Sn–H stretches of methylstannane with 2 quanta

In methylstannane (SMILES [CH3][SnH3]), take 3 Sn–H bonds that share their Sn atom, namely those of the SnH₃ group, and no other motion. With Δrᵢ a bond's extension and Morse parameters a = 1.33 Å⁻¹, let xᵢ = aᵢΔrᵢ ∈ ℝ, pᵢ = −i∂/∂xᵢ and yᵢ = 1 − exp(−xᵢ). Masses, angles and B3LYP/def2-SVP force constants, rounded, give in cm⁻¹

H = 29.8(p₁² + p₂² + p₃²) − 0.16(p₁p₂ + p₁p₃ + p₂p₃) + 30100(y₁² + y₂² + y₃²) + 60(y₁y₂ + y₁y₃ + y₂y₃).

With eigenvalues E₀ ≤ E₁ ≤ … counted by multiplicity, enclose the cluster E₄ to E₉, in which the bonds share 2 quanta. All claims are about this model, not about experiment.

Bounds, including derived ones and the highest Ritz value, are rounded outwards (lower ones down, upper ones up), and the fraction paid for each cross term is rounded up. Percentages come from the printed numbers.

Uncoupled, the Morse levels are 1894.181(v + ½) − 29.8(v + ½)². In products of those states the cluster's diagonal energies are 6428.6 for |200⟩, |020⟩, |002⟩; 6488.3 for |110⟩, |101⟩, |011⟩. Moving one quantum gives elements such as ⟨200|H|110⟩ = −2.1 and ⟨110|H|101⟩ = −1.5; for harmonic bonds 1 and 2 with a single quantum it would be −0.08·31.78 + 30/31.78 = −1.6, where 31.78 is √(30100/29.8). The eigenvalues of this block are the usual local-mode estimate, and are not bounds.

To count levels, pay for each cross term out of its two squares (2|ab| ≤ a² + b²). That leaves 0.994 of the pᵢ² terms and 0.998 of the yᵢ² terms, so H is at least a sum of Morse oscillators with levels 1886.600(v + ½) − 29.6212(v + ½)². It gives E₄ ≥ 6403.1, which is 25.1 too low. But it has just 10 states with at most 2 quanta, and the lowest of the others, |003⟩, proves E₁₀ ≥ 8112.

That is 1622 above the highest Ritz value in those 10 products, 6489.91, so Temple's inequality, with that Ritz vector's variance, gives E₉ ≥ 6489.85. For the other levels it would divide by spacings inside the cluster. Lehmann's method needs only the outer gap: if (H − λ)(H − 8112) is negative on a j-dimensional space, then E_(10−j) > λ. The table gives the distance between Lehmann's and Ritz's bounds before rounding (but with their floating-point margins), for three levels and for the widest in the cluster, which is also given relative to the cluster's spread of 61.7.

quanta in the basis | functions | E₀ | E₄ | E₉ | widest | widest/spread | time
≤ 2 | 10 | 0.00042 | 0.050 | 0.042 | 0.081 | 0.13% | 40 ms
≤ 4 | 35 | 1.9×10⁻⁶ | 0.0050 | 0.0037 | 0.0066 | 0.011% | 60 ms
≤ 6 | 84 | 6.0×10⁻⁸ | 4.6×10⁻⁵ | 2.9×10⁻⁵ | 4.6×10⁻⁵ | 7.5×10⁻⁵% | 100 ms
≤ 8 | 165 | 7.9×10⁻⁸ | 6.8×10⁻⁷ | 3.9×10⁻⁷ | 6.8×10⁻⁷ | 1.1×10⁻⁶% | 400 ms

The best enclosures are 2818.95587 ≤ E₀ ≤ 2818.95588 and the following. The last column is the Ritz state's weight on products with all quanta in one bond, uncertified.

level | enclosure | block's eigenvalue | which is | weight
E₄ | [6428.21689, 6428.21690] | 6428.2400 | too high | 0.99
E₅, E₆ | [6428.59887, 6428.59888] | 6428.6211 | too high | 1.00
E₇ | [6485.54067, 6485.54068] | 6485.5681 | too high | 0.01
E₈, E₉ | [6489.88139, 6489.88140] | 6489.9000 | too high | 0.001

The same calculation encloses the lower clusters. The lowest 3 levels of a cluster span [4.5790, 4.5791] with 1 quantum and [0.38197, 0.38199] with 2. So for these Sn–H bonds the span provably shrinks from 1 to 2 quanta.

Gaps and ratios use the printed bounds unless stated. Intermediate decimals and uncertified values are each rounded from full precision.